Freezing one spin at a time: a lower bound for a 10-site piece of the triangular lattice in the Hubbard model

The sites, with one orbital each, lie on a triangular grid:

               1
 2   3   4   5   6   7
   8           9  10

The 14 nearest-neighbour bonds are 2–3–4–5–6–7, 9–10, 1–5, 1–6, 2–8, 3–8, 5–9, 6–9, 6–10 and 7–10. The Hamiltonian is H = −t Σ hᵢⱼ + U Σ nᵢ↑nᵢ↓, where hᵢⱼ = Σσ (c†ᵢσ cⱼσ + h.c.) hops along a bond. Here t = 1 and U = 2, so energies are in units of t.

We bound E₀, the lowest energy of this finite lattice model with eight electrons, from below using only 10×10 matrices.

Bounds are rounded outwards (lower ones down, upper ones up), unless marked “about”. Gaps and percentages come from the printed numbers.

The one-electron levels are −3.284, −2.190, −1.213, −0.322, −0.076, 1 (twice), 1.350, 1.718 and 2.016, so eight free electrons close a shell below a gap of 0.246. Minimizing the one-body part and the interaction separately gives about −14.02. From above, the best determinant found, with Sᶻ = 1, gives −10.987 and a Lanczos vector of spin 1 over 44,100 determinants gives E₀ ≤ −11.361, a correlation energy of 0.374.

Every multiplet has a state with four electrons of each spin. Write H = H↑ + H↓, where H↑ has the up spins' one-body terms and half of the interaction. The down electrons don't move in H↑ (a Falicov–Kimball model), so its minimum is found by freezing them on four sites, raising those by 1, and filling the lowest four levels. H↓ has the same minimum. There are 210 patterns, in 154 symmetry classes, and all were bounded in interval arithmetic in <0.01 s. These are the lowest eight and the highest two. A bond is cut if just one of its ends holds a frozen electron.

frozen on | equivalent patterns | bonds cut | moving electrons there | energy ≥
{2, 6, 7, 9} | 2 | 8 | 0.85 | −5.9883
{2, 3, 7, 9} | 2 | 8 | 0.87 | −5.9515
{3, 6, 7, 9} | 1 | 9 | 0.89 | −5.9501
{2, 5, 7, 9} | 2 | 9 | 0.85 | −5.9435
{2, 7, 8, 9} | 1 | 7 | 0.90 | −5.9357
{1, 2, 7, 9} | 2 | 9 | 0.83 | −5.9211
{3, 5, 7, 9} | 1 | 10 | 0.90 | −5.9090
{5, 6, 7, 9} | 1 | 6 | 0.94 | −5.9082
{1, 4, 7, 10} | 1 | 7 | 1.18 | −5.4342
{1, 4, 5, 7} | 1 | 6 | 1.34 | −5.3847

With {2, 6, 7, 9} frozen, the filled levels are −2.799, −1.964, −1.010 and −0.215, and the next is 0.606. Before rounding, the filled levels add up to the table's first energy, so E₀ ≥ 2×(−5.9883) = −11.9766. That closes 77% of the distance from −14.02 to the upper bound and leaves 165% of the correlation energy.

Nothing yet makes the frozen and the moving electrons share one density, as the two spins do at Sᶻ = 0 in any multiplet. Adding Σ wᵢ(nᵢ↑ − nᵢ↓) to H↑ and subtracting it from H↓ leaves H unchanged, and keeps the halves mirror images. A moving electron now pays wᵢ and a frozen one −wᵢ. The table gives mean densities per spin and site for the pattern above, each rounded on its own, and tuned values of w, with w₁ = 0.

equivalent sites | frozen | moving | trial state | w
1 | 0 | 0.57 | 0.43 | 0
2, 8 | 1/2 | 0.36 | 0.35 | −0.1
3 | 0 | 0.44 | 0.37 | −0.06
4 | 0 | 0.66 | 0.46 | 0.04
5 | 0 | 0.46 | 0.43 | 0
6 | 1 | 0.28 | 0.35 | −0.06
7 | 1 | 0.18 | 0.44 | −0.05
9 | 1 | 0.16 | 0.43 | −0.12
10 | 0 | 0.54 | 0.39 | −0.02

lowest patterns now | bonds cut | filled levels' sum ≥ | Σw over the pattern | energy ≥
{2, 4, 5, 10} | 9 | −5.8948 | −0.08 | −5.8148
{2, 4, 8, 10} | 7 | −5.9942 | −0.18 | −5.8142
{1, 5, 6, 10} | 6 | −5.8924 | −0.08 | −5.8124
{5, 6, 7, 9} | 6 | −6.0408 | −0.23 | −5.8108
{1, 2, 6, 10} | 8 | −5.9903 | −0.18 | −5.8103
{3, 5, 7, 9} | 10 | −6.0401 | −0.23 | −5.8101

So E₀ ≥ 2×(−5.8148) = −11.6296, and the gap shrinks by 56%, to 72% of the correlation energy. For other U and electron numbers N the same steps give:

U | N | a lowest pattern at w = 0 | bonds cut | E₀ ≥ | with tuned w | E₀ ≤ (determinant)
−4 | 8 | {1, 2, 4, 10} | 9 | −23.914 | −23.676 | −21.749
0.5 | 8 | {2, 6, 7, 9} | 8 | −13.435 | −13.238 | −13.162
4 | 8 | {2, 6, 7, 9} | 8 | −10.542 | −10.219 | −8.650
8 | 8 | {1, 2, 7, 9} | 9 | −9.115 | −8.696 | −6.158
16 | 8 | {1, 2, 7, 9} | 9 | −7.914 | −7.480 | −4.631
2 | 2 | {2} | 2 | −6.567 | −6.267 | −6.199
2 | 4 | {1, 7} | 4 | −10.661 | −10.215 | −10.013
2 | 6 | {1, 4, 9} | 7 | −12.353 | −11.893 | −11.493
2 | 10 | {2, 3, 5, 6, 10} | 11 | −10.721 | −9.780 | −8.968
2 | 12 | {1, 3, 5, 6, 7, 10} | 7 | −6.789 | −6.110 | −5.264
2 | 14 | {3, 4, 5, 6, 7, 9, 10} | 4 | −1.712 | −0.973 | −0.382